Weighted clusters for the spin-1 Heisenberg model with single-ion anisotropy on the dice lattice, Δ = 1, D = 0.5

Spins 1 sit on the infinite dice lattice (the dual of the tiling 3.6.3.6). Its 2D cell has three sites (A, B1, B2), and B1(1,0) is B1 shifted by (1,0) cells. Each cell's six bonds are equivalent, with J = 1: A–B1, A–B1(1,0), A–B1(0,1), A–B2, A–B2(−1,0), A–B2(0,−1).
H = Σ J (SˣᵢSˣⱼ + SʸᵢSʸⱼ + Δ SᶻᵢSᶻⱼ) + D Σ (Sᶻᵢ)² counts each bond once, with Δ = 1, D = 0.5 and ħ = 1. Bound the ground-state energy per site, e.

Bounds are rounded outwards (lower ones down, upper ones up). Gaps and percentages come from the printed numbers.

Let t be the mean of ⟨SˣSˣ + SʸSʸ⟩ over the bonds, z that of ⟨SᶻSᶻ⟩ over the bonds and q(A), q(B) those of ⟨(Sᶻ)²⟩ over each letter's sites. Then e = 2t + 2z + (1/6)q(A) + (1/3)q(B). One bond splits by its total Sᶻ, with levels −2, 1, −1, −1, 1, 1. (Sᶻ)² is 0 or 1. Term by term, e ≥ −2 × 2 = −4.0000.

Any state bounds e from above. These repeat a unit along the given cell vectors, perhaps with commuting or disjoint gates on top, so that interval arithmetic can evaluate them on the infinite lattice.
optimized unit | repeated by | e ≤
three unentangled spins | (1,0) (0,1) | −1.7586
two 10-site and one 1-site cluster | (3,−4) (1,1) | −1.9100
one 9-site cluster joined by three 3-site gates | (1,1) (1,−2) | −1.9895

For Anderson's cluster bound, spread one cell's total couplings, 6 for t, 6 for z, 0.5 for q(A) and 1 for q(B), over the matching terms in a cluster, to make an operator W. Averaged over its symmetry copies, ⟨W⟩ = 3e in the ground state, so e ≥ λ/3 for its lowest eigenvalue λ. The weights can be tuned, and other terms added with weights that cancel over equivalent places, since neither changes that average. These are five of 25 clusters tried with tuned weights, each the best trade-off of bound and simplicity in its size range, except IV, picked as a weaker contrast:
I, B1 with its three neighbours: B1, A, A(−1,0), A(0,−1)
II, A with four of its six neighbours: A, B2(−1,0), B2(0,−1), B1(1,0), B1(0,1)
III, A with its six neighbours: A, B1, B2, B1(1,0), B1(0,1), B2(−1,0), B2(0,−1)
IV, B1 with its three neighbours and three further sites: B1, A, A(−1,0), A(0,−1), B2, B2(−2,0), B2(0,−2)
V, A with its six neighbours and two further sites: A, B1, B2(−1,0), B2(0,−1), B2, B1(1,0), B1(0,1), A(1,−1), A(−1,1)

The table has certified lower bounds on e, with the number of free weights in brackets. The gap is from a row's best bound to the best trial state's energy, relative to 2.3228, that state's depth below the infinite-temperature energy 1/3.
cluster | sites | bonds | equal weights | tuned weights | added pair terms | added three-site terms | gap | seconds
I | 4 | 3 | −2.4112 | none free | none free | none free | 18% | <0.1
II | 5 | 4 | −2.2670 | none free | none free | none free | 12% | 0.2
III | 7 | 6 | −2.0984 | none free | none free | none free | 4.7% | 0.2
IV | 7 | 6 | −2.5574 | −2.3481 (3) | −2.3480 (4) | −2.3478 (6) | 15% | 0.8
V | 9 | 10 | −2.2526 | −2.0887 (6) | −2.0878 (17) | not run | 4.2% | 9
On V, tuned weights close 62% of the gap from −2.2526 and added pair terms 0.34%. The 5 sites of II beat the 7 of IV by 0.0808.

Number the sites of III from 1 to 7. Equal weights put 1 for t on 1–2, 1–3, 1–4, 1–5, 1–6, 1–7; 1 for z on 1–2, 1–3, 1–4, 1–5, 1–6, 1–7; 0.5 for q(A) on 1; 1/6 for q(B) on 2, 3, 4, 5, 6, 7. For total Sᶻ = 0, 1, 2, 3, 4, W's lowest levels are −6.2951, −6.2666, −6.1819, −6.0427, −5.8506, and no other sector goes below the least of them. Interval Cholesky factorization proves W ≥ −6.2952, so e ≥ −2.0984.

The best lower bound is the table's entry for V with added pair terms, whose certificate isn't printed. So −2.0878 ≤ e ≤ −1.9895, which is 0.2309 to 0.3292 below the unentangled state's −1.7586. Diagonalizing 9 sites with periods (1,1) (1,−2) gives an uncertified −2.0866.
uncertified mean | optimum of cluster V | best trial state | difference × coefficient in e
t | −1.0499 | −1.0064 | 0.0870
z | −0.1119 | −0.1115 | 0.0008
q(A) | 0.5269 | 0.5198 | −0.0012
q(B) | 0.4437 | 0.4789 | 0.0117
The last column adds up to 0.0983, which is cluster V's gap.

Reusing cluster III, without added terms, at other values of D gives these bounds, beside its uncertified means:
D | e ≥ | t | z | q(A) | q(B)
−0.1 | −2.4270 | −0.32 | −0.84 | 0.86 | 0.97
0.1 | −2.2849 | −1.08 | −0.09 | 0.53 | 0.45
0.3 | −2.1903 | −1.08 | −0.09 | 0.53 | 0.44
0.7 | −2.0095 | −1.07 | −0.09 | 0.51 | 0.40
0.9 | −1.9233 | −1.07 | −0.08 | 0.50 | 0.38
1.3 | −1.7595 | −1.06 | −0.08 | 0.49 | 0.35
Used as a trial state at another D, the original ground state has energy e + ((1/3)q(A) + (2/3)q(B))(D − 0.5), which can't be below that row's bound. Since e ≤ −1.9895, D = 1.3 gives (1/3)q(A) + (2/3)q(B) ≥ (−1.7595 + 1.9895)/0.8 ≥ 0.287 and D = −0.1 gives (1/3)q(A) + (2/3)q(B) ≤ (−2.4270 + 1.9895)/(−0.6) ≤ 0.730.